A correlation in the two-species Widom–Rowlinson gas on the trellis lattice

The infinite trellis lattice has sites A and B in each cell (x,y). The bonds are A–A(1,0), A–B, A–B(−1,0), A–B(0,−1), B–B(1,0) and their translates, where a bare letter means cell 0. Each site is empty (0, with n = 0) or holds a particle a or b (n = 1). cᵢⱼ is 1 for two particles of different species and otherwise 0. The Boltzmann weight has a factor (1 − cᵢⱼ) for each bond and (1/2)^nᵢ for each site. Bound ⟨nᵢnⱼ⟩ on sites A and B(−2,0), averaged over the lattice's symmetries, in any periodic Gibbs state.

Bounds are rounded outwards (lower ones down, upper ones up), and the gaps between them come from the printed numbers.

Averaging over lattice symmetries and permuting the species keeps a state Gibbs. In a Gibbs state any finite set of free sites has Boltzmann probabilities given its boundary (the Dobrushin–Lanford–Ruelle equations), but the boundary's distribution is unknown. So any quantity's average lies between its least and greatest conditional mean, and terms that average to zero by symmetry may be added to it first. The tables give these conditional means, with one boundary state for each distinct row of means, and in each ⟨X⟩ is the wanted average. Boundary states that break an exclusion, or leave the free sites no allowed state, cannot occur and are left out.

Let site 0 = A be free, with the boundary 1 = A(1,0), 2 = A(−1,0), 3 = B, 4 = B(−1,0), 5 = B(0,−1). Take X = (n₁n₄ + n₂n₃)/2, Y = n₀ and V = (n₁ + n₂)/2. By symmetry ⟨Y⟩ = ⟨V⟩.
boundary | odds 0:a:b | X | Y | V | X + (6/7)(Y − V)
00000 | 2:1:1 | 0 | 1/2 | 0 | 3/7
0000a | 2:1:0 | 0 | 1/3 | 0 | 0.286
000ab | 1:0:0 | 0 | 0 | 0 | 0
0a000 | 2:1:0 | 0 | 1/3 | 1/2 | −0.143
0a00b | 1:0:0 | 0 | 0 | 1/2 | −0.429
0aa00 | 2:1:0 | 1/2 | 1/3 | 1/2 | 0.357
0aa0b | 1:0:0 | 1/2 | 0 | 1/2 | 0.071
aa000 | 2:1:0 | 0 | 1/3 | 1 | −0.571
aa00b | 1:0:0 | 0 | 0 | 1 | −0.857
aa0a0 | 2:1:0 | 1/2 | 1/3 | 1 | −0.071
aa0ab | 1:0:0 | 1/2 | 0 | 1 | −0.357
aaaa0 | 2:1:0 | 1 | 1/3 | 1 | 3/7
aaaab | 1:0:0 | 1 | 0 | 1 | 0.143
X is least at 00000, 0000a and five other rows, so ⟨X⟩ ≥ 0. X + (6/7)(Y − V) is greatest at 00000 and aaaa0, so ⟨X⟩ ≤ 3/7.

Using every such identity gives a linear program for the boundary states' probabilities. Each row below adds one set of free sites, which replaces any that it contains. Gaps are relative to |⟨nᵢnⱼ⟩|, which is 0.103 at the last row's midpoint.
region added | unknowns | ⟨nᵢnⱼ⟩ ≥ | ⟨nᵢnⱼ⟩ ≤ | gap | time
each single site | 37 | 0.000 | 0.392 | 381% | 0.01 s
B(−1,0), A | 121 | 0.015 | 0.140 | 121% | 0.02 s
A, A(1,0) | 309 | 0.030 | 0.126 | 93% | 0.07 s
B(0,−1), A | 474 | 0.030 | 0.125 | 92% | 0.2 s
A, B, A(1,0) | 440 | 0.030 | 0.122 | 89% | 0.1 s
B(−1,0), A, A(1,0) | 1,690 | 0.083 | 0.121 | 37% | 10 s
B(−1,0), A, B, A(1,0) | 790 | 0.084 | 0.121 | 36% | 0.8 s

In row 5, the range is [0.000, 0.334] from one region and its own symmetries alone, [0.000, 0.141] with identities between single sites and [0.030, 0.130] with those between pairs. With the weight (1/2)^(nᵢ) changed to w^(nᵢ), row 5 gives [0.016, 0.045] at w = 1/5, [0.024, 0.080] at w = 1/3, [0.032, 0.164] at w = 2/3 and [0.033, 0.201] at w = 4/5.